Density-matrix conditions for a 12-site piece of the square lattice in the attractive Hubbard model

The sites, with one orbital each, lie on a square grid:

 1   2   3   4   5   6
 7   8   9      10
    11  12

The 14 nearest-neighbour bonds are 1–2–3–4–5–6, 7–8–9, 11–12, 1–7, 2–8, 3–9, 5–10, 8–11 and 9–12. The Hamiltonian is H = −Σ tᵢⱼhᵢⱼ + U Σ nᵢ↑nᵢ↓, where hᵢⱼ = Σσ (c†ᵢσ cⱼσ + h.c.) hops along a bond. The hopping tᵢⱼ is 2 on 1–2 and 9–12, and 1 on the other bonds, with U = −4.

We bound E₀, the lowest energy of this finite lattice model with 10 electrons and any spin, by minimizing ⟨H⟩ under conditions that every two-electron density matrix obeys. The dual solutions are verified in interval arithmetic.

Bounds are rounded outwards (lower ones down, upper ones up, after a tiny safety margin that can shift even round values). Gaps, gains and their percentages come from the printed numbers.

The one-electron levels are ±3.226, ±2.236, ±1.842, ±1.048, ±0.321 and 0 (twice), so 10 free electrons close a shell below a gap of 0.321. The best determinant found gives E₀ ≤ −28.422 and a Lanczos vector of spin 0 over 627,264 determinants gives E₀ ≤ −29.564, a correlation energy of 1.142.

Averaged over spin rotations and the four permutations of the sites that preserve H, the one- and two-electron density matrices have 2169 distinct entries, which fix ⟨H⟩ and are tied by ⟨Σnᵢ⟩ = 10 and ⟨c†c(Σnᵢ − 10)⟩ = 0. Condition D asks for ⟨A†A⟩ ≥ 0 for every combination A of products cc, which gives blocks of 78 singlet and 66 triplet pairs. Alone, it lets all 45 electron pairs take the ground state of two electrons with the one-body terms divided by 9. That energy is at least −4.0613 for a singlet and −0.6069 for a triplet, so E₀ ≥ 45×(−4.0613) = −182.7585. This puts 3.01 electrons in one orbital.

Q does the same for c†c†, and G for c†c less a constant, with 144 charge and 144 spin operators. T1 and T2 ask for ⟨A†A + AA†⟩ ≥ 0 with A made of ccc or of c†cc, in which three-electron terms cancel. Here their terms lie on at most two sites or on one of the 23 connected triples. Symmetry splits the blocks further.

conditions | largest block | seconds | E₀ ≥ | gap/correlation energy
DQ | 43 | 5.5 | −181.702 | 13322%
DG | 74 | 8.8 | −30.035 | 41%
DQG | 74 | 11 | −29.934 | 32%
DQG + T1 | 90 | 13 | −29.869 | 27%
DQG + T2 terms within a bond | 74 | 11 | −29.934 | 32%
DQG + T2 terms on any two sites | 206 | 18 | −29.798 | 20%
DQG + T1 + T2 | 278 | 28 | −29.706 | 12%

The optima found violate the missing conditions by these lowest eigenvalues, for A with a unit vector of coefficients over distinct products of spin orbitals.

optimum | Q (singlet, triplet) | G (charge, spin) | T1 (spin ½, 3/2) | T2 (spin ½, 3/2)
D | −2.0, −2.0 | −12, −12 | −2.8, −1.9 | −12, −12
DQ | imposed | −4.0, −4.0 | −0.42, −0.31 | −4.0, −4.0
DG | −0.065, −0.0085 | imposed | −0.068, −0.015 | −0.070, −0.031
DQG | imposed | imposed | −0.024, −0.011 | −0.034, −0.017
DQG + T1 | imposed | imposed | imposed | −0.027, −0.017

A most violated T2 operator at the DQG optimum has 22%, 70% and 8% of its weight on one, two and three sites. Of the 0.228 that T1 and T2 gain together, T1 alone brings 29% and T2 within bonds 0%. Taking one block out of DQG lowers its unrounded bound by 151.117 for G's spin block, 0.116 for G's charge block, 0.097 for Q's singlets, 0.054 for D's singlets and 0.005 for D's triplets, and by under 0.001 for Q's triplets. Some of the uncertified optimal moments compare with the symmetry-averaged trial state's as follows.

moment | DQ | DQG | all five | trial state
⟨n₁⟩ | 0.807 | 1.042 | 1.077 | 1.132
⟨n₂⟩ | 0.791 | 0.895 | 0.885 | 0.855
⟨n₃⟩ | 0.842 | 1.102 | 1.130 | 1.213
⟨n₄⟩ | 0.863 | 0.758 | 0.756 | 0.740
⟨n₅⟩ | 0.812 | 1.188 | 1.220 | 1.254
⟨n₁↑n₁↓⟩ | 3.591 | 0.392 | 0.401 | 0.424
⟨n₂↑n₂↓⟩ | 3.513 | 0.308 | 0.294 | 0.278
⟨n₃↑n₃↓⟩ | 3.766 | 0.449 | 0.457 | 0.496
⟨n₄↑n₄↓⟩ | 3.866 | 0.293 | 0.282 | 0.271
⟨n₅↑n₅↓⟩ | 3.628 | 0.482 | 0.490 | 0.507
⟨h₁₂⟩ | 0.295 | 1.497 | 1.550 | 1.602
⟨h₁₇⟩ | 0.143 | 0.512 | 0.453 | 0.408
⟨h₂₃⟩ | 0.141 | 0.661 | 0.615 | 0.547
⟨h₂₈⟩ | 0.128 | 0.372 | 0.351 | 0.306
⟨h₃₄⟩ | 0.162 | 1.054 | 1.130 | 1.201
⟨S₁·S₂⟩ | −0.047 | −0.144 | −0.159 | −0.171
⟨S₁·S₇⟩ | −0.011 | −0.020 | −0.020 | −0.018
⟨S₂·S₃⟩ | −0.011 | −0.025 | −0.029 | −0.025
⟨S₂·S₈⟩ | −0.009 | −0.012 | −0.013 | −0.010
natural occupation 4 | 0.957 | 1.674 | 1.670 | 1.702
natural occupation 5 | 0.903 | 1.250 | 1.389 | 1.559
natural occupation 6 | 0.868 | 0.409 | 0.367 | 0.262
natural occupation 7 | 0.838 | 0.325 | 0.302 | 0.258

As the electron number N varies, the first three rungs give these lower bounds.

N | best determinant | trial spin | E₀ ≤ | DQ | DG | DQG | last gap/correlation energy
6 | −19.206 | 0 | −20.275 | −62.295 | −20.380 | −20.350 | 7.0%
7 | −20.768 | 1/2 | −21.956 | −86.140 | −22.972 | −22.914 | 81%
8 | −23.769 | 0 | −25.095 | −113.994 | −25.469 | −25.393 | 22%
9 | −25.291 | 1/2 | −26.648 | −145.857 | −27.831 | −27.724 | 79%
10 | −28.422 | 0 | −29.564 | −181.702 | −30.035 | −29.934 | 32%
11 | −29.353 | 1/2 | −30.657 | −221.358 | −32.128 | −32.016 | 104%
12 | −32.099 | 0 | −33.564 | −264.001 | −34.152 | −34.036 | 32%